Free energy of the four-state Potts antiferromagnet on the king's-move lattice with two types of bond

The infinite king's-move lattice has a site at each integer (x,y). Sites that differ by (1,0), (1,−1) or (1,1) share a bond of type 1, and those that differ by (0,1) share a bond of type 2. Each site has one of the colours a, b, c, d, and δᵢⱼ is 1 for equal colours and 0 otherwise. The Boltzmann weight has a factor (3/5)^δᵢⱼ for each bond of type 1 and (4/5)^δᵢⱼ for each bond of type 2. Z sums these weights on a box of N sites with free boundaries. Bound p = lim (ln Z)/N, which is −βf per site.

Bounds are rounded outwards (lower ones down, upper ones up). Gaps and percentages come from the printed numbers, unless stated otherwise.

The best product state found is uniform. By Gibbs–Bogoliubov, p is at least any state's entropy plus its mean log weight, here ln 4 + (3/4) ln(3/5) + (1/4) ln(4/5), so p ≥ 0.9473.

Order the sites by y, then x, and write the weight as a product of one factor W per site, which depends on that site and on a few earlier ones, its shield. Summing over the last site turns its W into a number R(shield), and so on backwards, so each site multiplies Z by between min R and max R. Moving a positive factor from some sites in one W to their translates in another leaves p unchanged, and can make R more even. Site 0 is the origin, and its shield is the first k of 1, 2, … = (−1,0), (1,−1), (0,−1), (−1,−1), (2,−1), (−2,0), (3,−1), (−3,0). Shield states are listed up to permuting the colours.

With nothing moved, only the sites that interact with site 0 matter.
W = (3/5)^(δ₀₁ + δ₀₂ + δ₀₄) · (4/5)^δ₀₃, so R(aaaa) = 108/625 + 3 = 1983/625, R(aaab) = R(abaa) = R(abbb) = 361/125, R(aaba) = 377/125, R(aabb) = R(abab) = R(abba) = 71/25, R(aabc) = R(abca) = R(abcb) = 69/25, R(abac) = R(abbc) = R(abcc) = 67/25, R(abcd) = 3×3/5 + 4/5 = 13/5.
Hence 13/5 ≤ e^p ≤ 1983/625, and 0.955 ≤ p ≤ 1.155.

At k = 4, move factors from 1,3 to 0,2; 1,4 to 0,3 and 2,3 to 0,1.
W = (3/5)^(δ₀₁ + δ₀₂ + δ₀₄) · (4/5)^δ₀₃ · (32/31)^(δ₀₂ − δ₁₃) · (16/15)^(δ₀₃ − δ₁₄) · (45/44)^(δ₀₁ − δ₂₃), so R(aaaa) = 2.837, R(aaab) = 2.770, R(aaba) = 2.889, R(aabb) = 0.380 + 0.512 + 2 = 2.892, R(aabc) = 2.833, R(abaa) = 2.664, R(abab) = 2.805, R(abac) = 2.657, R(abba) = 0.3375 + 0.4845 + 2×0.9167 ≈ 2.655, R(abbb) = 2.866, R(abbc) = 2.681, R(abca) = 2.663, R(abcb) = 2.839, R(abcc) = 2.745, R(abcd) = 2.686.
Hence, rounding outwards, 2.655 ≤ e^p ≤ 2.893, and 0.976 ≤ p ≤ 1.063.

At k = 5, move factors from 1,2 to 0,5; 1,3 to 0,2; 1,4 to 0,3; 2,3 to 0,1 and 3,4 to 0,1.
W = (3/5)^(δ₀₁ + δ₀₂ + δ₀₄) · (4/5)^δ₀₃ · (35/34)^(δ₀₅ − δ₁₂) · (46/45)^(δ₀₁ + δ₀₂ − δ₁₃ − δ₂₃) · (20/19)^(δ₀₃ − δ₁₄) · (75/74)^(δ₀₁ − δ₃₄). The 51 sums run from R(abaca) = 0.527 + 0.600 + 0.587 + 0.978 = 2.692 to R(abcbd) = 0.622 + 0.368 + 0.842 + 1.029 = 2.861.
Hence, rounding outwards, 2.692 ≤ e^p ≤ 2.862, and 0.990 ≤ p ≤ 1.052.

At k = 6, move factors from 1,2 to 0,5; 1,3 to 0,2; 1,4 to 0,3; 2,4 to 0,6 and 3,4 to 0,1.
W = (3/5)^(δ₀₁ + δ₀₂ + δ₀₄) · (4/5)^δ₀₃ · (27/26)^(δ₀₅ − δ₁₂) · (47/46)^(δ₀₂ − δ₁₃) · (22/21)^(δ₀₃ − δ₁₄) · (23/22)^(δ₀₆ − δ₂₄) · (61/60)^(δ₀₁ − δ₃₄). The 187 sums run from R(abaaaa) = 0.306 + 0.563 + 2×0.919 = 2.707 to R(abbacc) = 0.3494 + 0.4904 + 1.0363 + 0.9545 ≈ 2.831.
Hence, rounding outwards, 2.707 ≤ e^p ≤ 2.831, and 0.995 ≤ p ≤ 1.041.

Next, arbitrary moved factors are optimized for each side separately, the lower one by a local search. The upper bound is then the Markov entropy decomposition, which replaces the entropy per site by that of a site given its shield. Gaps are relative to Δ = p − 0.9474, the gain over uniformly random states, which is 0.0666 at the midpoint of the best bounds.
k | shield states | p ≥ | p ≤ | gap/Δ | time
4 | 15 | 0.987 | 1.048 | 92% | 0.1 s
5 | 51 | 0.997 | 1.048 | 77% | 0.1 s
6 | 187 | 1.006 | 1.018 | 18% | 0.2 s
7 | 715 | 1.0102 | 1.0160 | 8.7% | 0.4 s
8 | 2,795 | 1.0127 | 1.0153 | 3.9% | 3 s

Adding (−2,0) at k = 6 divides the gap by 4.3, while adding (2,−1) at k = 5 removes 16% of it. The Bethe approximation, 1.0189, lies 5.4% of Δ above the best upper bound. At k = 6, the upper bound is 1.155 with nothing moved, no better with one-site factors, 1.022 with pairs, 1.019 with triples and 1.018 with four-site factors, as with all factors. Leaving one site that doesn't interact with site 0 out of the k = 6 shield raises the unrounded upper bound by these shares of Δ: (2,−1) 42%, (−2,0) 45%.

The local distribution that attains the k = 8 upper bound has, uncertified, ⟨δᵢⱼ⟩ = 0.166 on type 1 and ⟨δᵢⱼ⟩ = 0.245 on type 2, against 0.250 and 0.250 in the product state. With the weight (4/5)^(δᵢⱼ) changed to w^(δᵢⱼ), w = 2/3 gives p ≤ 0.9739 and w = 24/25 gives p ≤ 1.0635. As p is convex in ln w, with slope ⟨δᵢⱼ⟩ on type 2, chords to p ≥ 1.0127 prove 0.212 ≤ ⟨δᵢⱼ⟩ ≤ 0.279, averaged over bonds of type 2.